Bounds on ground-state correlations in the Hubbard model on the sawtooth chain at n = 3/4

Spin-½ electrons move on an infinite one-dimensional lattice with sites A and B in each cell. Each cell's bonds, with the far end's cell offset in brackets, are of two types:
  α (base): A–A(1)
  β (teeth): A–B, B–A(1)
Coordination numbers are 4 for A, and 2 for B.

  H = −Σ_bonds t T_ij + Σ_sites U d_i,

with T_ij = Σ_σ (c†_iσ c_jσ + h.c.), n_i = n_i↑ + n_i↓ and d_i = n_i↑ n_i↓. Here t = 1 and U = 16. There are n = 3/4 electrons per site, or 3/2 per cell, and e is the ground-state energy per site. What can be proved about ⟨d(A0)⟩ and ⟨n(B0)⟩ and about other local means, in any ground state averaged over the translations and point symmetries of H? Sites are named by position, so B1 is site B of cell 1.

Bounds and proved ranges are rounded outwards (lower ends down, upper ends up). Percentages and ratios come from the printed numbers.

Averaging also over spin rotations changes none of the means bounded here. The state's expectation values (moments) have the given density, and obey four more kinds of constraint. Minimizing and maximizing a mean over all symmetric moments that do so is a semidefinite program, whose dual certifies the range.

Positivity: ⟨O†O⟩ ≥ 0 for every O on one bond, and for all linear combinations of the following. Operators are taken from windows: those of radius 0 to 3, counted in bonds, around the site B0 hold 1, 3, 7 and 11 sites. The largest supplies c_i; b_i. That of radius 1 supplies S_i; {n_i, n_i²}; c_i c_i; c†_i c_j; c_i c_j; ñ_i c_j; S_i c_j; c†_i c_j c_j; S_i S_j; c†_i c_j c_k; S_i b_j; ñ_i ñ_j c_k. Here a pair i, j is a bond; a triple i, j, k is any three connected sites; ñ_i = n_i − 1; b_iσ = (2n_i,−σ − 1)c_iσ; S is the spin. Adjoints and all spin components are included. Positivity is also imposed for all O on the sites A0 B0 A1, B0 A1 B1, A0 A1 B1 and A0 A1 A2. These involve 472 moments and give e ≥ −0.8569.

Energy: a ground state lies below every trial state. Uncorrelated sites, filled at random so as to minimize just the on-site terms, have energy 0. A Hartree–Fock state in a doubled cell (local spins up to 0.46, a net spin of 0.12 per site, densities that differ by up to 0.50 on equivalent sites) gives e ≤ −0.5271. Matrix-product states of bond dimension 16, 40 and 100 give e ≤ −0.7819, −0.7853 and −0.7860. So the moments' energy is held below −0.7860.

Stationarity: ⟨[H, O]⟩ = 0 for every number-conserving O. A search among O of low degree gave 28 independent equations with no new moments, raising the bound to −0.8514. Of four simple examples, the three most violated without stationarity follow. We write P_ij = c†_i↑ c†_i↓ c_j↓ c_j↑ + h.c., X_ij = Σ_σ (c†_iσ c_jσ + h.c.) n_i,−σ, Y_ij = Σ_σ (c†_iσ c_jσ + h.c.)(n_i,−σ − n_j,−σ)², S_ij = ½ c†_i σ c_j + h.c. (σ being the Pauli matrices) and R_kij = c†_k↑ c†_k↓ (c_i↓ c_j↑ + c_j↓ c_i↑) + h.c.
O = Σ_σ n_i,−σ c†_iσ c_jσ − h.c., with i = A1, j = B1, gives after merging equivalent terms
  4⟨d(A1)⟩ − ⟨n(A1) n(B1)⟩ + 4⟨S(A1)·S(B1)⟩ + 2⟨P(A1,B1)⟩ + 8⟨X(A1,B1)⟩ − 8⟨X(B1,A1)⟩ + 8⟨Y(A1,B1)⟩ + ⟨X(A1,A2)⟩ − 0.5⟨n(A1) T(B1,A2)⟩ + 2⟨S(A1)·S(B1,A2)⟩ + ⟨R(A1,B1,A2)⟩ − 0.5⟨n(A1) T(A0,B1)⟩ + 2⟨S(A1)·S(A0,B1)⟩ + ⟨R(A1,A0,B1)⟩ − 0.5⟨n(A1) T(B0,B1)⟩ + 2⟨S(A1)·S(B0,B1)⟩ + ⟨R(A1,B0,B1)⟩ = 0.
Without stationarity, the moments found at the lowest and highest ⟨d(A0)⟩ make it −2.23 and 1.76.
O = Σ_σ c†_iσ c_jσ − h.c., with i = B1, j = A1, gives after merging equivalent terms
  −2⟨n(A1)⟩ + 2⟨n(B1)⟩ + ⟨T(A1,B1)⟩ − 16⟨X(A1,B1)⟩ + 16⟨X(B1,A1)⟩ − ⟨T(A1,A2)⟩ + ⟨T(A0,B1)⟩ + ⟨T(B0,B1)⟩ = 0.
From the best trial state's unrounded means these terms are about −1.395, 1.605, 0.647, −2.122, 1.856, −0.580, −0.046 and 0.034, with sum −0.001. Without stationarity, the moments found at the lowest and highest ⟨d(A0)⟩ make it 2.01 and −1.84.
O = Σ_σ n_i,−σ c†_iσ c_jσ − h.c., with i = A2, j = A1, gives after merging equivalent terms
  4⟨d(A1)⟩ + ⟨X(A1,B1)⟩ − ⟨n(A1) n(A2)⟩ + 4⟨S(A1)·S(A2)⟩ + 2⟨P(A1,A2)⟩ + 8⟨Y(A1,A2)⟩ + ⟨X(A1,B2)⟩ + ⟨X(A0,A2)⟩ − 0.5⟨n(A1) T(B1,A2)⟩ + 2⟨S(A1)·S(B1,A2)⟩ + ⟨R(A1,B1,A2)⟩ − 0.5⟨n(A2) T(A1,B2)⟩ + 2⟨S(A2)·S(A1,B2)⟩ + ⟨R(A2,A1,B2)⟩ − 0.5⟨n(A2) T(A1,A3)⟩ + 2⟨S(A2)·S(A1,A3)⟩ + ⟨R(A2,A1,A3)⟩ = 0.
Without stationarity, the moments found at the lowest and highest ⟨d(A0)⟩ make it −1.71 and 1.14.

Stability: the state is a ground state of H − μN for some chemical potential μ, so ⟨O†[H − μN, O]⟩ ≥ 0. This is imposed for linear combinations of one-site operators from the window of radius 1. Since μ is unknown, they have to conserve N. For Hermitian O it is the sum rule ⟨[O, [H, O]]⟩ ≥ 0:
  O = d(A0) gives 2⟨X(A0,B0)⟩ + 2⟨X(A0,A1)⟩ ≥ 0;
  O = n(A0) gives 2⟨T(A0,B0)⟩ + 2⟨T(A0,A1)⟩ ≥ 0.

The table has the proved ranges as constraints are added, and then as some are weakened again.
constraints | ⟨d(A0)⟩ | ⟨n(B0)⟩ | seconds
single bonds and energy | 0.0000 to 0.1728 | 0.453 to 1.026 | 0.1
positivity and energy | 0.0000 to 0.0378 | 0.672 to 0.930 | 2
+ stationarity | 0.0076 to 0.0242 | 0.743 to 0.880 | 2
+ stability | 0.0076 to 0.0242 | 0.743 to 0.880 | 2
all four, with the mean-field ceiling −0.5271 | 0.0008 to 0.0580 | 0.621 to 0.965 | 2
no energy ceiling | 0.0000 to 0.5582 | 0.145 to 1.312 | 2
no energy ceiling and no stability | 0.0000 to 0.7226 | 0.027 to 1.486 | 2
For ⟨d(A0)⟩, stationarity narrows the range by 56%. With no ceiling it is 34 times as wide, and there stability cuts 23% of the range. For ⟨n(B0)⟩, stationarity narrows the range by 47%. With no ceiling it is 8.5 times as wide, and there stability cuts 20% of the range.

With all constraints, the proved ranges are these, beside uncertified values.
mean | bonds apart | proved range | best trial state | mean field
⟨n(B0)⟩ | 0 | 0.743 to 0.880 | 0.803 | 0.799
⟨n(A0)⟩ | 0 | 0.620 to 0.757 | 0.697 | 0.701
⟨d(A0)⟩ | 0 | 0.0076 to 0.0242 | 0.0123 | 0.0164
⟨d(B0)⟩ | 0 | 0.004 to 0.016 | 0.007 | 0.006
⟨T(A0,A1)⟩ | 1 | 0.375 to 0.802 | 0.580 | 0.386
⟨T(A0,B0)⟩ | 1 | 0.513 to 0.767 | 0.647 | 0.514
⟨S(A0)·S(B0)⟩ | 1 | −0.284 to −0.073 | −0.200 | −0.078
⟨S(A0)·S(A1)⟩ | 1 | −0.250 to 0.023 | −0.081 | −0.094
⟨n(A0) n(B0)⟩ | 1 | 0.479 to 0.555 | 0.512 | 0.495
⟨n(A0) n(A1)⟩ | 1 | 0.275 to 0.542 | 0.438 | 0.404
⟨P(A0,B0)⟩ | 1 | 0.003 to 0.021 | 0.011 | 0.011
⟨P(A0,A1)⟩ | 1 | −0.015 to 0.034 | 0.009 | 0.014

The sign of the spin correlation is antiferromagnetic for ⟨S(A0)·S(B0)⟩, and left open for ⟨S(A0)·S(A1)⟩. The ranges exclude none of the mean-field values. The energy itself is known to 8.3% of the 0.7860 gained over the uncorrelated sites: −0.8514 ≤ e ≤ −0.7860.